Anticommuting sets for a compass model in a field on a graph of five sites and seven bonds

Each site has a spin ½ with Pauli matrices X, Y, Z, and a string is a product of these. Enclose the lowest eigenvalue E₀ of
  (a) H = −X₁X₂ − Y₁Y₃ − Z₁Z₄ − Z₂Z₃ − Y₂Y₄ − X₃X₄ − X₄X₅ − 2Z₁ − 2Z₂ − 2Z₃ − 2Z₄ − 2Z₅
  (b) H = −3Z₁Z₂ − 2Y₁Y₃ − 3X₁X₄ − 2X₂X₃ − 3Y₂Y₄ + 2Z₃Z₄ − 2X₄X₅ − Y₁ − Y₂ − 2Y₃ − 2Y₄ − Y₅

Bounds are rounded outwards (lower ones down, upper ones up). Percentages come from the rounded numbers as printed.

(a) Giving each term its own lowest eigenvalue, E₀ ≥ −17. These terms anticommute:
  X₁X₂ with Y₁Y₃, Z₁Z₄, Z₂Z₃, Y₂Y₄, Z₁, Z₂
  Y₁Y₃ with Z₁Z₄, Z₂Z₃, X₃X₄, Z₁, Z₃
  Z₁Z₄ with Y₂Y₄, X₃X₄, X₄X₅
  Z₂Z₃ with Y₂Y₄, X₃X₄
  Y₂Y₄ with X₃X₄, X₄X₅, Z₂, Z₄
  X₃X₄ with Z₃, Z₄
  X₄X₅ with Z₄, Z₅
A sum Σ aP of mutually anticommuting strings squares to Σ a², so it is at least −√(Σ a²). Splitting the terms into such groups,
  −X₁X₂ − 2Z₂ ≥ −√(1 + 4) = −√5
  −2Z₃ − Y₁Y₃ − X₃X₄ ≥ −√(4 + 1 + 1) = −√6
  −2Z₄ − Y₂Y₄ − X₄X₅ ≥ −√(4 + 1 + 1) = −√6
  −2Z₁ − Z₂Z₃ − Z₁Z₄ − 2Z₅ ≥ −6 (term by term)
and E₀ ≥ −6 − √5 − 2√6 ≥ −13.1351.

Putting a = ⟨P⟩ gives Σ⟨P⟩² ≤ 1 on any such set. These inequalities can be added with weights, even where the sets overlap. The weighted sets
  2 × {X₁X₂, Y₁Y₃, Z₁}
  1 × {Y₁Y₃, Z₂Z₃, X₃X₄}
  2 × {Y₁Y₃, X₃X₄, Z₃}
  2 × {X₁X₂, Y₂Y₄, Z₂}
  1 × {Z₁Z₄, Y₂Y₄, X₃X₄}
  2 × {Y₂Y₄, X₄X₅, Z₄}
  2 × {X₄X₅, Z₅}
add up to 4⟨X₁X₂⟩² + 5⟨Y₁Y₃⟩² + ⟨Z₁Z₄⟩² + ⟨Z₂Z₃⟩² + 5⟨Y₂Y₄⟩² + 4⟨X₃X₄⟩² + 4⟨X₄X₅⟩² + 2⟨Z₁⟩² + 2⟨Z₂⟩² + 2⟨Z₃⟩² + 2⟨Z₄⟩² + 2⟨Z₅⟩² ≤ 12. By Cauchy–Schwarz, with each squared coupling divided by its coefficient in that sum,
  ⟨H⟩² ≤ 12·(1/4 + 1/5 + 1 + 1 + 1/5 + 1/4 + 1/4 + 4/2 + 4/2 + 4/2 + 4/2 + 4/2) = 789/5,
so E₀ ≥ −12.5619.

For an upper bound, take these blocks side by side (unnormalized, with Z = 1 on ↑):
  7|↑↑⟩ + |↓↓⟩ on sites 1 and 2, with ⟨Y₁⟩ = ⟨Y₂⟩ = 0, ⟨Z₁⟩ = ⟨Z₂⟩ = 24/25, ⟨X₁X₂⟩ = 7/25
  7|↑↑↑⟩ + |↑↓↓⟩ + |↓↓↑⟩ on sites 3, 4 and 5, with ⟨Y₃⟩ = ⟨Y₄⟩ = 0, ⟨Z₃⟩ = ⟨Z₅⟩ = 49/51, ⟨Z₄⟩ = 47/51, ⟨X₃X₄⟩ = ⟨X₄X₅⟩ = 14/51
A term's mean is the product of its parts' means in the blocks. This gives ⟨H⟩ = −7/25 − (24/25)·(47/51) − (24/25)·(49/51) − 14/51 − 14/51 − 2·(24/25) − 2·(24/25) − 2·(49/51) − 2·(47/51) − 2·(49/51) = −5169/425 ≤ −12.1623.

Hence −12.5619 ≤ E₀ ≤ −12.1623, a gap of 3.3% of the trial energy's depth below the spectrum's mean (at 0). Numerically (uncertified) E₀ ≈ −12.4308, so the upper bound has 67% of the slack. In the numerical ground state the sets have Σ⟨P⟩² ≈ 1.00, 0.95, 1.00, 1.00, 0.92, 0.97, 1.00. Equality in the bound would need, among other things, ⟨X₁X₂⟩ ≈ 0.24, ⟨X₃X₄⟩ ≈ 0.24 and ⟨X₄X₅⟩ ≈ 0.24, where that state has 0.16, 0.17 and 0.20.

(b) Term by term, E₀ ≥ −24. These terms anticommute:
  Z₁Z₂ with Y₁Y₃, X₁X₄, X₂X₃, Y₂Y₄, Y₁, Y₂
  Y₁Y₃ with X₁X₄, X₂X₃, Z₃Z₄
  X₁X₄ with Y₂Y₄, Z₃Z₄, Y₁, Y₄
  X₂X₃ with Y₂Y₄, Z₃Z₄, Y₂, Y₃
  Y₂Y₄ with Z₃Z₄, X₄X₅
  Z₃Z₄ with X₄X₅, Y₃, Y₄
  X₄X₅ with Y₄, Y₅
Grouping the terms,
  −3Z₁Z₂ − 3X₁X₄ − 3Y₂Y₄ ≥ −√(9 + 9 + 9) = −3√3
  −2X₂X₃ − 2Y₃ ≥ −√(4 + 4) = −2√2
  2Z₃Z₄ − 2Y₄ − 2X₄X₅ ≥ −√(4 + 4 + 4) = −2√3
  −Y₁ − Y₂ − 2Y₁Y₃ − Y₅ ≥ −5 (term by term)
and E₀ ≥ −5 − 2√2 − 5√3 ≥ −16.4887.

The weighted sets
  2 × {Z₁Z₂, X₂X₃, Y₂}
  4 × {Z₁Z₂, Y₁Y₃, X₁X₄}
  2 × {Z₁Z₂, X₁X₄, Y₁}
  4 × {X₂X₃, Z₃Z₄, Y₃}
  1 × {Z₁Z₂, X₂X₃, Y₂Y₄}
  4 × {Z₁Z₂, X₁X₄, Y₂Y₄}
  4 × {Z₃Z₄, X₄X₅, Y₄}
  1 × {Y₂Y₄, Z₃Z₄, X₄X₅}
  2 × {X₄X₅, Y₅}
add up to 13⟨Z₁Z₂⟩² + 4⟨Y₁Y₃⟩² + 10⟨X₁X₄⟩² + 7⟨X₂X₃⟩² + 6⟨Y₂Y₄⟩² + 9⟨Z₃Z₄⟩² + 7⟨X₄X₅⟩² + 2⟨Y₁⟩² + 2⟨Y₂⟩² + 4⟨Y₃⟩² + 4⟨Y₄⟩² + 2⟨Y₅⟩² ≤ 24. By Cauchy–Schwarz,
  ⟨H⟩² ≤ 24·(9/13 + 4/4 + 9/10 + 4/7 + 9/6 + 4/9 + 4/7 + 1/2 + 1/2 + 4/4 + 4/4 + 1/2) = 300724/1365,
so E₀ ≥ −14.8429.

For an upper bound, start from the state with Y₁ = Y₂ = Y₃ = Y₄ = Y₅ = 1. With c = cos θ and s = sin θ, U = exp(iθG/2) has U†PU = cP + i·sPG if P anticommutes with G. Apply U in turn for
  G = X₁Z₂, c₁ = 12/13, s₁ = −5/13
  G = X₁Z₄, c₂ = 24/25, s₂ = 7/25
  G = X₄Z₅, c₃ = 24/25, s₃ = 7/25
  G = Z₂X₃, c₄ = 24/25, s₄ = 7/25
Only products of the fixed strings have nonzero means in the starting state, so ⟨Z₁Z₂⟩ = −s₁c₂ = 24/65, ⟨Y₁Y₃⟩ = c₁c₂c₄ = 6912/8125, ⟨X₁X₄⟩ = s₂ = 7/25, ⟨X₂X₃⟩ = c₁s₄ = 84/325, ⟨Y₂Y₄⟩ = c₁c₂c₃c₄ = 165888/203125, ⟨Z₃Z₄⟩ = 0, ⟨X₄X₅⟩ = s₃ = 7/25, ⟨Y₁⟩ = c₁c₂ = 288/325, ⟨Y₂⟩ = c₁c₄ = 288/325, ⟨Y₃⟩ = c₄ = 24/25, ⟨Y₄⟩ = c₂c₃ = 576/625, ⟨Y₅⟩ = c₃ = 24/25. This gives ⟨H⟩ = −3·(24/65) − 2·(6912/8125) − 3·(7/25) − 2·(84/325) − 3·(165888/203125) − 2·(7/25) − 288/325 − 288/325 − 2·(24/25) − 2·(576/625) − 24/25 ≤ −13.6715.

Hence −14.8429 ≤ E₀ ≤ −13.6715, a gap of 8.6% of the trial energy's depth below the spectrum's mean (at 0). Numerically E₀ ≈ −13.9309, so the lower bound has 78% of the slack. In the ground state the sets have Σ⟨P⟩² ≈ 0.99, 0.91, 0.97, 1.00, 0.78, 0.85, 0.92, 0.78, 0.97. Equality in the bound would need, among other things, ⟨X₂X₃⟩ ≈ 0.46, ⟨X₁X₄⟩ ≈ 0.49 and ⟨Z₃Z₄⟩ ≈ −0.36, where that state has 0.22, 0.35 and −0.18.